Testing eleven moments of four fermion modes

The c are fermion operators, and n = c†c. Does any state have these means?
  (a) ⟨n₁⟩ = 0.35, ⟨n₂⟩ = 0.15, ⟨n₄⟩ = 0.9, ⟨n₁n₂⟩ = 0.05, ⟨n₁n₃⟩ = 0.2, ⟨n₂n₄⟩ = 0.05, ⟨c†₁c₄⟩ = −0.25, ⟨n₁c†₂c₃⟩ = −0.2, ⟨n₂c†₁c₄⟩ = 0.15, ⟨c†₁c†₂c₄c₃⟩ = −0.25, ⟨c†₁c†₄c₃c₂⟩ = −0.1
  (b) ⟨n₁⟩ = 0.44, ⟨n₂⟩ = 0.44, ⟨n₄⟩ = 0.24, ⟨n₁n₂⟩ = 0.04, ⟨n₁n₃⟩ = 0.36, ⟨n₂n₄⟩ = 0.04, ⟨c†₁c₄⟩ = 0.28, ⟨n₁c†₂c₃⟩ = −0.12, ⟨n₂c†₁c₄⟩ = 0.44, ⟨c†₁c†₂c₄c₃⟩ = 0.08, ⟨c†₁c†₄c₃c₂⟩ = −0.12
  (c) ⟨n₁⟩ = 0.34, ⟨n₂⟩ = 0.82, ⟨n₄⟩ = 0.42, ⟨n₁n₂⟩ = 0.18, ⟨n₁n₃⟩ = 0.08, ⟨n₂n₄⟩ = 0.32, ⟨c†₁c₄⟩ = −0.28, ⟨n₁c†₂c₃⟩ = 0.12, ⟨n₂c†₁c₄⟩ = −0.24, ⟨c†₁c†₂c₄c₃⟩ = 0.06, ⟨c†₁c†₄c₃c₂⟩ = 0.16
  (d) ⟨n₁⟩ = 0.58, ⟨n₂⟩ = 0.58, ⟨n₄⟩ = 0.18, ⟨n₁n₂⟩ = 0.18, ⟨n₁n₃⟩ = 0.32, ⟨n₂n₄⟩ = 0.08, ⟨c†₁c₄⟩ = −0.2, ⟨n₁c†₂c₃⟩ = 0.24, ⟨n₂c†₁c₄⟩ = −0.32, ⟨c†₁c†₂c₄c₃⟩ = 0.06, ⟨c†₁c†₄c₃c₂⟩ = 0.16

(a) For A = x₁·c†₂c₁ + x₂·c†₂c₄ + x₃·c†₃c₁ + x₄·c†₄c₂ with real x, every state has ⟨A†A⟩ = xᵀMx ≥ 0 (the G condition). Here Mᵢⱼ is the real part of ⟨Oᵢ†Oⱼ⟩, for the operators O in A. The given means are real, so the adjoint of each operator has the same mean:
  M₁₁ = ⟨n₁⟩ − ⟨n₁n₂⟩; M₁₂ = ⟨c†₁c₄⟩ − ⟨n₂c†₁c₄⟩; M₁₃ = −⟨n₁c†₂c₃⟩; M₁₄ = 0
  M₂₂ = ⟨n₄⟩ − ⟨n₂n₄⟩; M₂₃ = ⟨c†₁c†₂c₄c₃⟩; M₂₄ = 0
  M₃₃ = ⟨n₁⟩ − ⟨n₁n₃⟩; M₃₄ = −⟨c†₁c†₄c₃c₂⟩
  M₄₄ = ⟨n₂⟩ − ⟨n₂n₄⟩
With the given numbers, M = [[0.3, −0.4, 0.2, 0], [−0.4, 0.85, −0.25, 0], [0.2, −0.25, 0.15, 0.1], [0, 0, 0.1, 0.1]]. No principal 2 × 2 minor is negative. Completing squares,
  20xᵀMx = 2(x₃ + x₄)² + (4x₁ − 5x₂ + x₃)² − 2(−3x₁ + 2x₂)² + 8x₁².

The squared forms are independent, so a negative coefficient makes xᵀMx negative for some x, and no state has these means. For example, A = c†₂c₁ − c†₃c₁ + c†₄c₂ demands 2⟨n₁⟩ + ⟨n₂⟩ − ⟨n₁n₂⟩ − ⟨n₁n₃⟩ − ⟨n₂n₄⟩ + 2⟨n₁c†₂c₃⟩ + 2⟨c†₁c†₄c₃c₂⟩ ≥ 0, but 2·0.35 + 0.15 − 0.05 − 0.2 − 0.05 + 2·(−0.2) + 2·(−0.1) = −0.05.

(b) With the given numbers, M = [[0.4, −0.16, 0.12, 0], [−0.16, 0.2, 0.08, 0], [0.12, 0.08, 0.08, 0.12], [0, 0, 0.12, 0.4]]. Completing squares,
  25xᵀMx = (1/10)(3x₃ + 10x₄)² + (1/5)(−4x₁ + 5x₂ + 2x₃)² + (1/30)(46x₁ + 3x₃)² − (956/15)x₁².

No state has these means: A = c†₂c₁ + c†₂c₄ − 2c†₃c₁ demands 5⟨n₁⟩ + ⟨n₄⟩ + 2⟨c†₁c₄⟩ − ⟨n₁n₂⟩ − 4⟨n₁n₃⟩ − ⟨n₂n₄⟩ + 4⟨n₁c†₂c₃⟩ − 2⟨n₂c†₁c₄⟩ − 4⟨c†₁c†₂c₄c₃⟩ ≥ 0, but 5·0.44 + 0.24 + 2·0.28 − 0.04 − 4·0.36 − 0.04 + 4·(−0.12) − 2·0.44 − 4·0.08 = −0.2.

(c) With the given numbers, M = [[0.16, −0.04, −0.12, 0], [−0.04, 0.1, 0.06, 0], [−0.12, 0.06, 0.26, −0.16], [0, 0, −0.16, 0.5]]. Completing squares,
  50xᵀMx = (1/25)(−8x₃ + 25x₄)² + (1/2)(4x₁ − x₂ − 3x₃)² + (1/2)(3x₂ + x₃)² + (136/25)x₃².

No square has a negative coefficient, which proves nothing by itself. But the means are those of 3|1100⟩ + 2|1010⟩ + 2|1001⟩ + 4|0110⟩ + 4|0101⟩ + |0011⟩ (created in the order of the modes), of squared norm 50.

(d) With the given numbers, M = [[0.4, 0.12, −0.24, 0], [0.12, 0.1, 0.06, 0], [−0.24, 0.06, 0.26, −0.16], [0, 0, −0.16, 0.5]]. Completing squares,
  50xᵀMx = (1/25)(−8x₃ + 25x₄)² + (1/5)(6x₁ + 5x₂ + 3x₃)² + (1/80)(32x₁ − 39x₃)² − (4149/400)x₃².

No state has these means: A = c†₂c₁ − c†₂c₄ + c†₃c₁ demands 2⟨n₁⟩ + ⟨n₄⟩ − 2⟨c†₁c₄⟩ − ⟨n₁n₂⟩ − ⟨n₁n₃⟩ − ⟨n₂n₄⟩ − 2⟨n₁c†₂c₃⟩ + 2⟨n₂c†₁c₄⟩ − 2⟨c†₁c†₂c₄c₃⟩ ≥ 0, but 2·0.58 + 0.18 − 2·(−0.2) − 0.18 − 0.32 − 0.08 − 2·0.24 + 2·(−0.32) − 2·0.06 = −0.08.